Ground state of a quantum graph with four independent loops and six Dirichlet ends

The wires are AB, AC, BE, BI, CD, CE, DE, DF, DG, EG, FH, HI, AO, CO, FO, GO, HO, IO of length 1. On each, the Hamiltonian is −d²/dx². At an end marked O, ψ = 0. At the vertices A to I, ψ is continuous and its outgoing slopes add up to zero. Bound the lowest level λ₁.

Bounds are rounded outwards (lower ones down, upper ones up), and the tabulated energies are rounded up. Gaps come from the printed bounds.

The total length is 18, and every point has two routes to O that share no wire, so rearrangement onto an interval gives λ₁ ≥ π²/324 ≥ 0.0304.

The torsion function w solves −w″ = 1. Its vertex values, named after the vertices, obey Σ(own − neighbour's)/ℓ = Σℓ/2, summed over a vertex's wires, of lengths ℓ:

6A − 2B − 2C = 3
−2A + 6B − 2E − 2I = 3
−A + 4C − D − E = 2
−C + 4D − E − F − G = 2
−B − C − D + 4E − G = 2
−2D + 6F − 2H = 3
−2D − 2E + 6G = 3
−2F + 6H − 2I = 3
−2B − 2H + 6I = 3

So (A, B, C, D, E, F, G, H, I) = (408, 527, 460, 542, 574, 367, 451, 322, 362)/158.

wire | ℓ | w, with x from the first end | maximum | ∫w | ∫w²
AB | 1 | 204/79 + 99x/79 − x²/2 | 3.335 at B | 3.0422 | 9.304
AC | 1 | 204/79 + 131x/158 − x²/2 | 2.926 at x = 131/158 | 2.8302 | 8.020
BE | 1 | 527/158 + 63x/79 − x²/2 | 3.653 at x = 63/79 | 3.5675 | 12.736
BI | 1 | 527/158 − 43x/79 − x²/2 | 3.335 at B | 2.8966 | 8.483
CD | 1 | 230/79 + 161x/158 − x²/2 | 3.430 at D | 3.2542 | 10.614
CE | 1 | 230/79 + 193x/158 − x²/2 | 3.633 at E | 3.3555 | 11.304
DE | 1 | 271/79 + 111x/158 − x²/2 | 3.677 at x = 111/158 | 3.6150 | 13.073
DF | 1 | 271/79 − 48x/79 − x²/2 | 3.430 at D | 2.9599 | 8.865
DG | 1 | 271/79 − 6x/79 − x²/2 | 3.430 at D | 3.2257 | 10.434
EG | 1 | 287/79 − 22x/79 − x²/2 | 3.633 at E | 3.3270 | 11.121
FH | 1 | 367/158 + 17x/79 − x²/2 | 2.346 at x = 17/79 | 2.2637 | 5.133
HI | 1 | 161/79 + 119x/158 − x²/2 | 2.322 at x = 119/158 | 2.2479 | 5.060
AO | 1 | 204/79 − 329x/158 − x²/2 | 2.582 at A | 1.3745 | 2.446
CO | 1 | 230/79 − 381x/158 − x²/2 | 2.911 at C | 1.5390 | 3.076
FO | 1 | 367/158 − 144x/79 − x²/2 | 2.323 at F | 1.2447 | 2.000
GO | 1 | 451/158 − 186x/79 − x²/2 | 2.854 at G | 1.5105 | 2.962
HO | 1 | 161/79 − 243x/158 − x²/2 | 2.038 at H | 1.1023 | 1.563
IO | 1 | 181/79 − 283x/158 − x²/2 | 2.291 at I | 1.2289 | 1.949

For a positive function, the least value of −w″/w is a lower bound (Barta), so λ₁ ≥ 1/max w ≥ 0.2719. As a trial state, w gives λ₁ ≤ ∫w/∫w² ≈ 44.585/128.14, at most 0.3480.

Grounding one more vertex (ψ = 0 there) gives a lowest level of at most λ₂. The new torsion function peaks at 2.846 for A, 2.471 for B, 2.178 for C, 2.156 for D, 1.604 for E, 3.078 for F, 2.525 for G, 3.306 for H and 3.165 for I. With E grounded it has A = 6499/4696, B = 1707/1174, C = 5625/4696, D = 6609/4696, F = 1717/1174, G = 4551/4696, H = 6951/4696, I = 6941/4696 and peaks on HI, so Barta gives λ₂ ≥ 0.623.

The energy of w is 44.585/128.14 ≈ 0.34794, and its variance is 18/128.14 − 0.34794² ≈ 0.01941. Temple's bound is 0.34794 − 0.01941/(0.623 − 0.34794), so λ₁ ≥ 0.2773, above Barta's 0.2719. Each further step solves −v″ = w and replaces w by v. The table gives its energy and variance, and Temple's bound both with λ₂ ≥ 0.623 and with λ₂ ≥ 1.11, which an exact count of levels proves.

step | upper | variance | lower, with 0.623 | with 1.11 | smaller gap/upper | time so far
1 | 0.34794 | 0.01941 | 0.2773 | 0.3224 | 7.3% | 1 ms
2 | 0.342542 | 0.000322 | 0.34139 | 0.34212 | 0.12% | 3 ms
3 | 0.342214 | 2.5×10⁻⁵ | 0.342124 | 0.342181 | 0.0096% | 6 ms
4 | 0.34218571 | 2.223×10⁻⁶ | 0.3421777 | 0.3421828 | 0.00085% | 8 ms